Pairing of 14 active spin-½ atoms in shells of a 2:1 prolate trap: quasi-spin bounds

Above one frozen level, the model keeps five levels at ε = 0, 1, 2, 3, 4 (in model units), with room for Ω = 1, 3, 3, 6, 6 time-reversed pairs. All 14 spin-½ atoms are paired (seniority 0). With p_j pairs in level j, and S₊ = Σ S_j₊ creating a pair in any state,
H = 2 p₂ + 4 p₃ + 6 p₄ + 8 p₅ − G S₊S₋, G = 0.5.
Bound the lowest energy E in this sector.

Bounds are rounded outwards (lower ones down, upper ones up), and the terms that go into them to the safe side. Gaps come from the printed numbers, unless stated otherwise.

The levels are quasi-spins 1/2, 3/2, 3/2, 3, 3, with S_j₊S_j₋ = p_j(Ω_j − p_j + 1). The Fermi sea p = (1, 3, 3, 0, 0) gives E ≤ 18 − 0.5·(1·1 + 3·1 + 3·1) = 14.5. The total quasi-spin is ≤ 19/2, so its Casimir gives S₊S₋ ≤ 7·13 = 91 and E ≥ 18 − 0.5·91 = −27.5. The state φ that attains 91 fills each level to 7/19, and has energy (7/19)·102 − 45.5 ≤ −7.92.

Pair vibrations (RPA). Close the lowest three levels, with seven pairs and energy 18. Let b = S_j₋/√Ω_j above and S_j₊/√Ω_j below. Then b†b is at most the number of excitations and [b, b†] ≤ 1, so Bogoliubov's sum of squares for true bosons, if stable, still bounds H from below. Give the bosons the coupling 0.083, and bound the other 0.417 of G by the Casimir. The modes solve
1/z + 3/(z − 2) + 3/(z − 4) + 6/(6 − z) + 6/(8 − z) = 1/0.083.
At z = 4.698 the left side is at most 0.21286 + 1.11194 + 4.29800 + 4.60830 + 1.81709 < 1/0.083, so this chemical potential is stable, and the roots below that are ≤ 0.08, 2.281 and 4.698. Their shifts from the closed levels give the zero-point energy, so E ≥ 18 − (0.08 − 0) − (2.281 − 2) − (4.698 − 4) − 0.417·91 ≥ −21.01.

Schur complement. The state φ draws 7 of 19 places without replacement, so its energy variance is (7·12/18)·[660/19 − (102/19)²] ≤ 27.613. Orthogonal to φ the quasi-spin is ≤ 17/2, so S₊S₋ ≤ 6·12 and H ≥ 18 − 0.5·72 = −18. With φ's energy rounded down, the lower root of (−7.922 − E)(−18 − E) = 27.613 gives E ≥ −20.25.

Two-level pieces. Write H as a sum of four pieces, each with one step of the spectrum and a share of G, so that E is at least the sum of their minima. With q pairs above level k, a piece is tridiagonal in q, for two quasi-spins that Perron–Frobenius makes maximal.
k | piece | quasi-spins | q | lowest ≥
1 | 2 q − 0.04 S₊S₋ | 1/2, 9 | 6 to 7 | 8.768
2 | 2 q − 0.145 S₊S₋ | 2, 15/2 | 3 to 7 | −3.354
3 | 2 q − 0.175 S₊S₋ | 7/2, 6 | 0 to 7 | −8.440
4 | 2 q − 0.14 S₊S₋ | 13/2, 3 | 0 to 6 | −9.671
Piece 1 has diagonal (8.84, 10.64) and off-diagonal −0.04·(√84). Shifted by −8.768, its pivots are 0.0720, 0.0053 > 0.
Piece 2 has diagonal (−0.235, 0.17, 1.155, 2.72, 4.865) and off-diagonal −0.145·(√192, √330, √360, √252). Shifted by 3.354, its pivots are 3.12, 2.23, 1.40, 0.657, 0.16 > 0.
Piece 4 has diagonal (−6.86, −5.56, −3.7, −1.28, 1.7, 5.24, 9.34) and off-diagonal −0.14·(√294, √480, √540, √480, √330, 12). Shifted by 9.671, its pivots are 2.81, 2.06, 1.41, 0.865, 0.496, 1.87, 18 > 0.
Summing all four, E ≥ −12.70.

Barta. No off-diagonal element of H is positive, so E is at least the least local energy Hψ/ψ of any ψ > 0. With the amplitude Π x_j^p_j on each placement of the 7 pairs, Hψ/ψ = Σ 2ε_j p_j − G[7 + (Σ p_j/x_j)(Σ (Ω_j − p_j) x_j)]. For x = 1, 0.847, 0.695, 0.541, 0.456, the five lowest of the 142 fillings p and the highest are
(0, 0, 0, 6, 1): 44 − 0.5·(7 + 13.28356·7.906) ≥ −12.01
(0, 0, 0, 1, 6): 54 − 0.5·(7 + 15.0064·8.331) ≥ −12.01
(1, 0, 0, 6, 0): 36 − 0.5·(7 + 12.091·7.362) ≥ −12.01
(1, 3, 0, 3, 0): 24 − 0.5·(7 + 10.088·6.444) ≥ −12.01
(1, 3, 3, 0, 0): 18 − 0.5·(7 + 8.859·5.982) ≥ −12.00
(0, 1, 3, 0, 3): 38 − 0.5·(7 + 12.077·7.308) ≥ −9.63
So E ≥ −12.01.

The projected BCS state (S₁₊ + 0.81 S₂₊ + 0.64 S₃₊ + 0.52 S₄₊ + 0.42 S₅₊)⁷|0⟩/7! has a squared norm of about 27.2, the t⁷ coefficient of (1 + t) (1 + 0.6561 t)³ (1 + 0.4096 t)³ (1 + 0.2704 t)⁶ (1 + 0.1764 t)⁶. It has ⟨p⟩ ≈ 0.661, 1.66, 1.29, 1.96, 1.42 and, from unrounded values, Σ 2ε_j⟨p_j⟩ ≤ 31.63537 and ⟨S₊S₋⟩ ≥ 85.04083, so E ≤ 31.63537 − 0.5·85.04083 ≤ −10.8850. Barta's least and greatest local energies Hψ/ψ for a converged ψ > 0 (142 components, 20 ms) give −10.8888 ≤ E ≤ −10.8887, with ⟨p⟩ ≈ 0.662, 1.66, 1.30, 1.95, 1.43. That upper bound is a gain of 25.3887 on the sea, of which this projected state misses 0.015%.

The column G = 0.5 gives the gap from each lower bound above to −10.8887, as a share of that gain. The other two use their own gains, and retuned, unrounded bounds.
method | G = 0.125 | G = 0.5 | G = 2 | time
Casimir | 907% | 65% | 13% | <1 ms
bosons | 284% | 40% | 8.3% | 0.1 s
Schur | 821% | 37% | 0.44% | <1 ms
two-level pieces | 168% | 7.1% | 0.34% | 60 ms
Barta | 127% | 4.4% | 0.20% | 40 ms